Choosing N-representability conditions beyond P, Q and G: 6 electrons in 6 orbitals of the cation C[C+]1OO1

The cation C₂H₃O₂⁺ (SMILES C[C+]1OO1, with its heavy atoms numbered from the left). Bond lengths in Å: C1–H6, C1–H7 1.10. We keep 6 electrons in 6 localized RHF/6-31G* orbitals, and freeze the other 24. Filled in the mean field: 1 = σ(C1–H6), 2 = σ(C1–H7), 3 = p(O3). Empty: 4 = p(C2), 5 = σ*(C1–H6), 6 = σ*(C1–H7).

H = Σ h_pq E_pq + ½ Σ (pq|rs)(E_pq E_rs − δ_qr E_ps), where E_pq = a_p†a_q + b_p†b_q, and a and b annihilate up and down electrons. Our bounds are for this finite model, defined by these rounded integrals, with h_pq = h_qp, (pq|rs) = (qp|rs) = (rs|pq) and all others zero. Repulsion integrals under 12 were replaced by their mean field. All energies are in millihartree.
h11 = −2824, h22 = −2824, h33 = −2437, h44 = −2041, h55 = −1933, h66 = −1933, h12 = −151, h13 = 10, h14 = −45, h15 = −206, h16 = −63, h23 = −10, h24 = 45, h25 = −63, h26 = −206, h34 = −8, h35 = −13, h36 = 13, h45 = 35, h46 = −35, h56 = 19
(11|11) = 665, (11|22) = 421, (11|33) = 195, (11|44) = 301, (11|55) = 621, (11|66) = 412, (22|22) = 665, (22|33) = 195, (22|44) = 301, (22|55) = 412, (22|66) = 621, (33|33) = 748, (33|44) = 418, (33|55) = 184, (33|66) = 184, (44|44) = 558, (44|55) = 279, (44|66) = 279, (55|55) = 638, (55|66) = 404, (66|66) = 638
(12|12) = 21, (14|14) = 23, (15|15) = 151, (16|16) = 19, (24|24) = 23, (25|25) = 19, (26|26) = 151, (34|34) = 65, (56|56) = 16
(11|12) = 27, (11|13) = 16, (11|14) = 65, (11|16) = 21, (11|24) = −19, (11|25) = 21, (11|26) = 92, (11|34) = 31, (11|45) = 13, (11|46) = −17, (22|12) = 27, (22|14) = 19, (22|15) = 92, (22|16) = 21, (22|23) = −16, (22|24) = −65, (22|25) = 21, (22|34) = 31, (22|45) = 17, (22|46) = −13, (33|14) = −29, (33|15) = 20, (33|24) = 29, (33|26) = 20, (33|34) = −118, (33|35) = 13, (33|36) = −13, (44|12) = −16, (44|13) = −14, (44|14) = −45, (44|15) = 42, (44|23) = 14, (44|24) = 45, (44|26) = 42, (44|34) = 48, (55|12) = 22, (55|13) = 16, (55|14) = 61, (55|15) = −32, (55|16) = 16, (55|24) = −24, (55|25) = 17, (55|26) = 91, (55|34) = 28, (55|46) = −19, (66|12) = 22, (66|14) = 24, (66|15) = 91, (66|16) = 17, (66|23) = −16, (66|24) = −61, (66|25) = 16, (66|26) = −32, (66|34) = 28, (66|45) = 19
(12|16) = 18, (12|25) = 18, (12|56) = 15, (14|24) = −13, (15|26) = 40, (15|45) = 26, (16|25) = 15, (16|56) = 15, (25|56) = 15, (26|46) = −26

How cheaply can we bound the energy E of the lowest singlet to within 0.2? The variational 2-RDM (two-electron reduced density matrix) lower bound, or bootstrap, is a semidefinite program. Its unknowns are the one- and two-body moments (expectation values), and it minimizes ⟨H⟩ under conditions that the true state meets. The moments that it finds, the minimizer, need not be those of any state. They can be taken real, and averaged over spin rotations. We start with the sum rules ⟨N⟩ = 6, ⟨E_pq N⟩ = 6⟨E_pq⟩ and ⟨S²⟩ = 0, and with ⟨O†O⟩ ≥ 0 for every O that removes two electrons (the P condition), adds two (Q) or moves one (G). At each step we try further conditions, going on to larger ones, up to a limit, if none gains much. We shortlist them by their results, and from that list keep the cheapest that meets the target, or else the cheapest that gains at least three quarters as much as the best.

For orbital 1, say, α1 = a1†a1, β1 = b1†b1, α1′ = 1 − α1, n1 = E11, m1 = 2 − n1, S1 is its spin, and z1 and s1 project on zero and single occupation. A configuration lists the number of electrons in each orbital. The upper bound comes from a trial state, here the lowest singlet eigenvector, at −10924.406. Its main configurations, with their weights rounded down, are 222000 97.7%, 022020 0.78%, 202002 0.78%, 220200 0.28%, 112011 0.13%, 221100 0.10%. Numbers are computed in floating point unless they are called proved. Proved bounds are rounded outwards. Unproved energies and gains can be off by 1 in their last digit, as we round them so that they add up. Working uses the printed numbers, an expectation value given without working uses the unrounded moments, and a 0 may be a small number rounded.

Step 1. P, Q and G give −10926.492, which leaves a gap of 2.086. We show a few of the moments, rounded, in units of 10⁻⁵. We mostly pick ones that differ a lot from the trial state's, or that a test below depends on.
moment | meaning | trial state | minimizer
z1 | σ(C1–H6) empty | 832 | 937
z2 | σ(C1–H7) empty | 832 | 937
m1m3 | holes in σ(C1–H6) times holes in p(O3) | 15 | 761
m2m3 | holes in σ(C1–H7) times holes in p(O3) | 15 | 761
S2·S5 | spin correlation of σ(C1–H7) and σ*(C1–H6) | 30 | 50
E51² | a pair from σ(C1–H6) to σ*(C1–H6) | −17734 | −18575
E62² | a pair from σ(C1–H7) to σ*(C1–H7) | −17734 | −18575
Against the trial state, the minimizer changes the terms of H that move no electrons by +3.27. Among the others, it saves most on moving a pair from σ(C1–H6) to σ*(C1–H6) (−1.27), then a pair from σ(C1–H7) to σ*(C1–H7) (−1.27), then a pair from p(O3) to p(C2) (−0.45).
With K = n4 + n5 + n6 electrons excited, ⟨K(K − 1)⟩/⟨K⟩ would be 1 for double excitations alone. It is 1.00 in the trial state and 1.76 in the minimizer, whose excitations come in larger bunches.

Erdahl's T1 condition is ⟨O†O + OO†⟩ ≥ 0 for any sum O of products of three annihilators. The three-body terms cancel. T2 is like T1, but for products of a creator followed by two annihilators. The negative eigenvalues of the whole T1 matrix, over spin orbitals, add up to −4272 in those units, with most weight on products of the orbitals 125 (7%), 126 (7%), 156 (7%) and 256 (7%). Those of T2 add up to −21131, led by 5†15 (3%), 6†26 (3%), 3†15 (3%) and 3†26 (3%).

To find the numbered tests, we scan thousands of simple inequalities at the minimizer, and pick a few that it breaks, favouring short ones with a large estimated gain.

(1) X = α1′ + α2′ + α3′ − β1′ − β2′ takes integer values, so X(X − 1) ≥ 0.
⟨½X(X − 1)⟩ = ⟨β1′ + β2′ − α1′β1′ + α1′α2′ − β1′α2′ − α1′β2′ + β1′β2′ + α1′α3′ − β1′α3′ − α2′β2′ + α2′α3′ − β2′α3′⟩ = 985 + 985 − 937 + 119 − 161 − 161 + 119 + 185 − 196 − 937 + 185 − 196 = −10, which is impossible. The trial state gives 25.4.

(2) W = S1·S2 − 2 S2·S5 vanishes unless σ(C1–H7) has an unpaired electron. If only orbital 1 has one too, W ≥ −¾, and if only 5 has, W ≥ −½. If both have, W is −¼ in the quartet and ¼ ± ½√7 in the doublets. So, rounding down, W ≥ −(9/8) s2.
⟨(9/8) s2 + S1·S2 − 2 S2·S5⟩ = (9/8)(96) + (−63) − 2(50) = −55, which is impossible. The trial state gives 27.7. Mixing in 55/82.7 ≈ 67% of the trial state would repair it, so alone it can close at most that much of the gap.

T2′ extends T2 by letting each of its two squares add its own single annihilators, on any of the same orbitals, to O. Braces limit O to some orbitals. Doublet or quartet limits O to that spin. We can ask that a few orbitals have a positive reduced density matrix, with only the electron numbers and spins that the other orbitals can complete. Its higher moments are new unknowns, shared with any other condition on those orbitals.
A condition's cost is its number of Lagrange multipliers: one for an equation or inequality, and r(r + 1)/2 for each spin block with r rows, which makes 2034 for P, Q and G. Its least eigenvalue is that of its matrix at the current minimizer, in the moments' units, with a row for each distinct product of operators. Its gain is the rise in the bound when we add it and solve again. A density matrix has a row for each allowed state. Higher moments are chosen to make the least eigenvalue as large as possible, even where kept conditions share them.
To search for good orbitals for a type of condition, we estimate the gains of many choices, solve with up to three of the most promising, and list the best. Other candidates may just take the orbitals of a numbered test. In all we solve with 15 conditions, and list 7.
condition | cost | least eigenvalue | gain
(2) alone | 1 | – | 0.022
density matrix of {2,5} | 15 | −13 | 0.020
quartet T2 on {1,3,5} | 45 | −70 | 0.055
T2′ on {2,5} | 81 | −49 | 0.017
density matrix of {1,2,3} | 105 | −1.7 | 0.013
(2) for every choice of orbitals | 120 | – | 0.044
T1 on {1,2,5,6} | 220 | −115 | 0.858
We keep T1 on {1,2,5,6}, and the gap falls to 1.228.

Step 2.
moment | meaning | trial state | minimizer
z2 | σ(C1–H7) empty | 832 | 880
n4n5 | electrons in p(C2) times electrons in σ*(C1–H6) | 26 | 693
n4n6 | electrons in p(C2) times electrons in σ*(C1–H7) | 26 | 693
S2·S5 | spin correlation of σ(C1–H7) and σ*(C1–H6) | 30 | 49
E43² | a pair from p(O3) to p(C2) | −10811 | −11804
⟨K(K − 1)⟩/⟨K⟩ is 1.61, against 1.00 in the trial state.

The negative eigenvalues of T1 add up to −3964, led by 145 (9%), 246 (9%), 135 (7%) and 236 (7%). Those of T2 add up to −17516, led by 3†15 (3%), 3†26 (3%), 1†26 (3%) and 2†15 (3%).

(3) The spin of σ*(C1–H6) can couple to σ(C1–H7) only while that holds one electron, and S2·S5 is −¾ in a singlet and ¼ in a triplet. So S2·S5 ≤ ¼ s2.
⟨¼ s2 − S2·S5⟩ = ¼(164) − 49 = −8, which is impossible. The trial state gives 14.8. So alone it can close at most 8/22.8 ≈ 35% of the gap.

(4) This tests the amplitude for moving an electron from σ(C1–H6) to p(C2) with the T2 operators u = b2†a1a2, v = b5†a1a5 and w = b1†a1a4, writing (u,v) for ⟨u†v + vu†⟩.
(u,u) = ⟨α1α2β2′ + α1′α2′β2⟩ = ⟨β2′ + α1′α2′ − α1′β2′ − α2′β2′⟩ = 962 + 104 − 174 − 880 = 12
(v,v) = ⟨α1α5β5′ + α1′α5′β5⟩ = ⟨α5 − α1′α5 + α1′β5 − α5β5⟩ = 914 − 889 + 858 − 828 = 55
(w,w) = ⟨α1β1′α4 + α1′β1α4′⟩ = ⟨α1′ − α1′β1′ − α1′α4 + β1′α4⟩ = 962 − 880 − 226 + 229 = 85
(u,v) = ⟨−a2†b5†b2a5⟩ = 33
(u,w) = ⟨−a4†b2†b1a2⟩ = −40
(v,w) = ⟨−a4†b5†b1a5⟩ = 25
For O = 3u − 2v + w, (O,O) = 9(12) + 4(55) + 85 − 12(33) + 6(−40) − 4(25) = −323, which is impossible. The trial state gives 121.

Three sets in braces give the orbitals for each of O's three factors.
We solve with 18 conditions, and list 8.
condition | cost | least eigenvalue | gain
(3) alone | 1 | – | 0.004
(4) with any coefficients | 6 | −26 | 0.022
density matrix of {2,5} | 15 | −5.1 | 0.006
T1 on {3}{1,2,4}{1,2,4} | 51 | −110 | 0.323
T2 on {1,2,4,5,6}†{3}{4} | 70 | −49 | 0.058
quartet T2 on {1,2,4,6}†{2,4}{3,4} | 78 | −70 | 0.109
T2′ on {2,5} | 81 | −18 | 0.006
density matrix of {1,4,5} | 105 | −7.5 | 0.194
We keep T1 on {3}{1,2,4}{1,2,4}, and the gap falls to 0.905.

Step 3.
moment | meaning | trial state | minimizer
m1m2 | holes in σ(C1–H6) times holes in σ(C1–H7) | 206 | 562
m1n5 | holes in σ(C1–H6) times electrons in σ*(C1–H6) | 3344 | 3472
n4n5 | electrons in p(C2) times electrons in σ*(C1–H6) | 26 | 568
n4n6 | electrons in p(C2) times electrons in σ*(C1–H7) | 26 | 568
E51E62 | electrons from σ(C1–H6) to σ*(C1–H6) and from σ(C1–H7) to σ*(C1–H7) | −5639 | −6108
⟨K(K − 1)⟩/⟨K⟩ is 1.54, against 1.00 in the trial state.

The negative eigenvalues of T1 add up to −2889, led by 145 (10%), 246 (10%), 135 (8%) and 236 (8%). Those of T2 add up to −13271, led by 1†26 (3%), 2†15 (3%), 5†15 (3%) and 6†26 (3%).

(5) This tests the amplitude for moving two electrons from σ(C1–H6) and σ*(C1–H6) to σ(C1–H7) and σ*(C1–H7) with the T2 operators u = b2†a1a5, v = b5†a5a6 and w = b2†a2a4.
(u,u) = ⟨α1β2′α5 + α1′β2α5′⟩ = ⟨α1′ − α1′β2′ − α1′α5 + β2′α5⟩ = 957 − 175 − 884 + 126 = 24
(v,v) = ⟨α5β5′α6 + α5′β5α6′⟩ = ⟨β5 − α5β5 + α5α6 − β5α6⟩ = 907 − 826 + 61 − 125 = 17
(w,w) = ⟨α2β2′α4 + α2′β2α4′⟩ = ⟨α2′ − α2′β2′ − α2′α4 + β2′α4⟩ = 957 − 877 − 198 + 198 = 80
(u,v) = ⟨a6†b2†b5a1⟩ = −28
(u,w) = ⟨a1†a5†a4a2⟩ = −50
(v,w) = 0
For O = 2u + 2v + w, (O,O) = 4(24) + 4(17) + 80 + 8(−28) + 4(−50) + 4(0) = −180, which is impossible. The trial state gives 185. So alone it can close at most 180/365 ≈ 49% of the gap.

We solve with 26 conditions, and list 10.
condition | cost | least eigenvalue | gain
(5) alone | 1 | – | 0.025
(5) with any coefficients | 6 | −22 | 0.028
density matrix of {1,6} | 15 | −3.1 | 0.002
quartet T2 on {1,5,6} | 45 | −19 | 0.017
T1 on {6}{1,2}{2,4,5} | 81 | −45 | 0.031
T2′ on {1,6} | 81 | −12 | 0.002
quartet T2 on {4,5,6}†{1,5,6}{2,5,6} | 171 | −41 | 0.081
T1 on {1,2,4,6} | 220 | −52 | 0.100
T1 on {1,4,6}{1,5,6}{1,2,4,6} | 551 | −95 | 0.272
T2 on {2,4,5,6}†{1,2}{5,6} | 664 | −73 | 0.252
We keep T1 on {1,4,6}{1,5,6}{1,2,4,6}, and the gap falls to 0.633.

Step 4. The unit is now 10⁻⁴.
moment | meaning | trial state | minimizer
m2n6 | holes in σ(C1–H7) times electrons in σ*(C1–H7) | 334 | 348
n4n5 | electrons in p(C2) times electrons in σ*(C1–H6) | 3 | 51
n4n6 | electrons in p(C2) times electrons in σ*(C1–H7) | 3 | 51
n5n6 | electrons in σ*(C1–H6) times electrons in σ*(C1–H7) | 17 | 30
E61E52 | electrons from σ(C1–H6) to σ*(C1–H7) and from σ(C1–H7) to σ*(C1–H6) | −114 | −146
Against the trial state, the minimizer changes the terms of H that move no electrons by +1.49. Among the others, it saves most on moving two electrons from σ(C1–H6) and σ(C1–H7) to σ*(C1–H6) and σ*(C1–H7) (−0.32), then a pair from σ(C1–H7) to σ*(C1–H7) (−0.32), then a pair from σ(C1–H6) to σ*(C1–H6) (−0.21).
⟨K(K − 1)⟩/⟨K⟩ is 1.47, against 1.00 in the trial state.

The negative eigenvalues of T1 add up to −141, led by 126 (9%), 236 (9%), 145 (6%) and 334 (6%). Those of T2 add up to −822, led by 6†26 (4%), 2†15 (3%), 5†15 (3%) and 3†15 (3%).

(6) This tests the amplitude for moving two electrons from σ(C1–H7) and σ*(C1–H6) to σ(C1–H6) and σ*(C1–H7) with the T2 operators u = b5†b2a6, v = b6†b1a6, w = a5†a2a6 and x = b6†b2a5.
(u,u) = ⟨β2β5′α6 + β2′β5α6′⟩ = ⟨α6 + β2′β5 − β2′α6 − β5α6⟩ = 90 + 8 − 85 − 11 = 2
(v,v) = ⟨β1α6β6′ + β1′α6′β6⟩ = ⟨α6 − β1′α6 + β1′β6 − α6β6⟩ = 90 − 11 + 9 − 83 = 5
(w,w) = ⟨α2α5′α6 + α2′α5α6′⟩ = ⟨α6 + α2′α5 − α2′α6 − α5α6⟩ = 90 + 8 − 88 − 4 = 6
(x,x) = ⟨β2α5β6′ + β2′α5′β6⟩ = ⟨α5 − β2′α5 + β2′β6 − α5β6⟩ = 91 − 11 + 88 − 11 = 157
(u,v) = ⟨−b2†b6†b5b1⟩ = 2
(u,w) = ⟨a2†b5†b2a5⟩ = −3
(u,x) = ⟨−a6†b6†b5a5⟩ = −14
(v,w) = ⟨a2†b6†b1a5⟩ = −2
(v,x) = ⟨a6†b1†b2a5⟩ = −27
(w,x) = 0
For O = 9u + 8v + 5w + 2x, (O,O) = 81(2) + 64(5) + 25(6) + 4(157) + 144(2) + 90(−3) + 36(−14) + 80(−2) + 32(−27) + 20(0) = −250, which is impossible. The trial state gives 212.

We solve with 27 conditions, and list 11.
condition | cost | least eigenvalue | gain
(6) with any coefficients | 10 | −1.6 | 0.020
quartet T2 on {1,2,5} | 45 | −0.87 | 0.010
T2′ on {2,5} | 81 | −0.67 | 0.001
density matrix of {1,2,5} | 105 | −0.24 | 0.075
T2 on {5,6}†{1,2}{5,6} | 172 | −2.6 | 0.054
quartet T2 on {1,2,4,5,6}†{1,5,6}{2,5,6} | 465 | −3.3 | 0.161
T2 on {1,2}†{1,5,6}{2,5,6} | 484 | −4.4 | 0.104
T2′ on {1,2,5} | 606 | −2.5 | 0.035
T1 on {1,2,4,5,6} | 875 | −5.2 | 0.311
T1 on {2,4}{1,2,3,5,6}{1,3,4,5,6} | 1411 | −13 | 0.249
T2′ on {1,2,5,6}†{1,2}{1,5,6} | 1588 | −5.2 | 0.201
We keep T1 on {1,2,4,5,6}, and the gap falls to 0.322.

Step 5. The unit is now 10⁻⁵.
moment | meaning | trial state | minimizer
z1 | σ(C1–H6) empty | 832 | 853
n4n5 | electrons in p(C2) times electrons in σ*(C1–H6) | 26 | 381
n4n6 | electrons in p(C2) times electrons in σ*(C1–H7) | 26 | 381
S1·S6 | spin correlation of σ(C1–H6) and σ*(C1–H7) | 30 | 38
E43² | a pair from p(O3) to p(C2) | −10811 | −11113
⟨K(K − 1)⟩/⟨K⟩ is 1.33, against 1.00 in the trial state.

The negative eigenvalues of T1 add up to −873, led by 334 (8%), 125 (7%), 126 (7%) and 135 (7%). Those of T2 add up to −5018, led by 4†34 (4%), 3†15 (3%), 3†26 (3%) and 5†15 (3%).

(7) W = 3 S1·S2 − 5 S1·S6 vanishes unless σ(C1–H6) has an unpaired electron. If only orbital 2 has one too, W ≥ −9/4, and if only 6 has, W ≥ −5/4. If both have, W is −½ in the quartet and −3 or 4 in the doublets. So W ≥ −3 s1.
⟨3 s1 + 3 S1·S2 − 5 S1·S6⟩ = 3(168) + 3(−115) − 5(38) = −31, which is impossible. The trial state gives 46. So alone it can close at most 31/77 ≈ 40% of the gap.

We solve with 14 conditions, and list 6.
condition | cost | least eigenvalue | gain
(7) alone | 1 | – | 0.003
T2′ on {1,2} | 81 | −0.32 | 0.000
T2 on {1,2}†{2,6}{1,5,6} | 308 | −16 | 0.033
quartet T2 on {1,2,3,4,6}†{1,3,6}{2,3,6} | 465 | −51 | 0.055
density matrix of {1,2,4,6} | 860 | −1.5 | 0.119
T1 on {1,3,5}{1,4,6}{2,3,4,5,6} | 1602 | −64 | 0.065
We keep the density matrix of {1,2,4,6}, and the gap falls to 0.203.

Step 6.
moment | meaning | trial state | minimizer
m1m3 | holes in σ(C1–H6) times holes in p(O3) | 15 | 516
m3n5 | holes in p(O3) times electrons in σ*(C1–H6) | 22 | 535
n4n5 | electrons in p(C2) times electrons in σ*(C1–H6) | 26 | 541
E62² | a pair from σ(C1–H7) to σ*(C1–H7) | −17734 | −17803
E51E62 | electrons from σ(C1–H6) to σ*(C1–H6) and from σ(C1–H7) to σ*(C1–H7) | −5639 | −5785
⟨K(K − 1)⟩/⟨K⟩ is 1.29, against 1.00 in the trial state.

The negative eigenvalues of T1 add up to −790, led by 346 (12%), 125 (11%), 334 (9%) and 126 (6%). Those of T2 add up to −3855, led by 3†15 (6%), 5†15 (5%), 1†35 (5%) and 4†34 (4%).

The stability condition is ⟨[O†, [H, O]]⟩ ≥ 0 for every combination O of the E_pq, which keeps N and S and so can't lower the energy.
We solve with 15 conditions, and list 7.
condition | cost | least eigenvalue | gain
density matrix of {1,3,4} | 105 | −6.2 | 0.036
density matrices of all pairs | 225 | 0.42 | 0.000
quartet T2 on {1,3,4,5} | 300 | −39 | 0.011
T2′ on {3,4,5} | 606 | −26 | 0.008
stability condition | 666 | – | 0.000
T2 on {1,2,3,5}†{3,5}{1,3,4} | 1200 | −45 | 0.010
T1 on {1,4}{1,2,3,5,6}{2,3,4,5,6} | 1411 | −77 | 0.046
We keep the density matrix of {1,3,4}, and the gap falls to 0.167.

These six additions cost 2662, and meet the target. Leaving out each addition in turn would lose 0.000, 0.003, 0.000, 0.110, 0.132 and 0.036. So T1 on {1,4,6}{1,5,6}{1,2,4,6}, the costliest that the target can spare, could now be dropped, which would save 551 and leave a gap of 0.167. For comparison, P, Q and G would leave 0.154 with all of T1 at a cost of 2695, or 0.011 with all of T2′ at a cost of 30201.

For the conditions that we kept, the Lagrange multipliers write H as a constant plus terms with nonnegative expectation values (a sum-of-squares certificate, too long to print). Rounding them and the trial state, checking in exact arithmetic and rounding the result outwards proves −10924.574 ≤ E ≤ −10924.405.
Evaluating the certificate in the trial state shows where the remaining gap is, rounded so as to add up: 0.014 in P, 0.017 in Q, 0.073 in G, 0.005 in T1 on {3}{1,2,4}{1,2,4}, 0.001 in T1 on {1,4,6}{1,5,6}{1,2,4,6}, 0.033 in T1 on {1,2,4,5,6}, 0.015 in the density matrix of {1,2,4,6} and 0.009 in the density matrix of {1,3,4}. The other condition has under 0.001.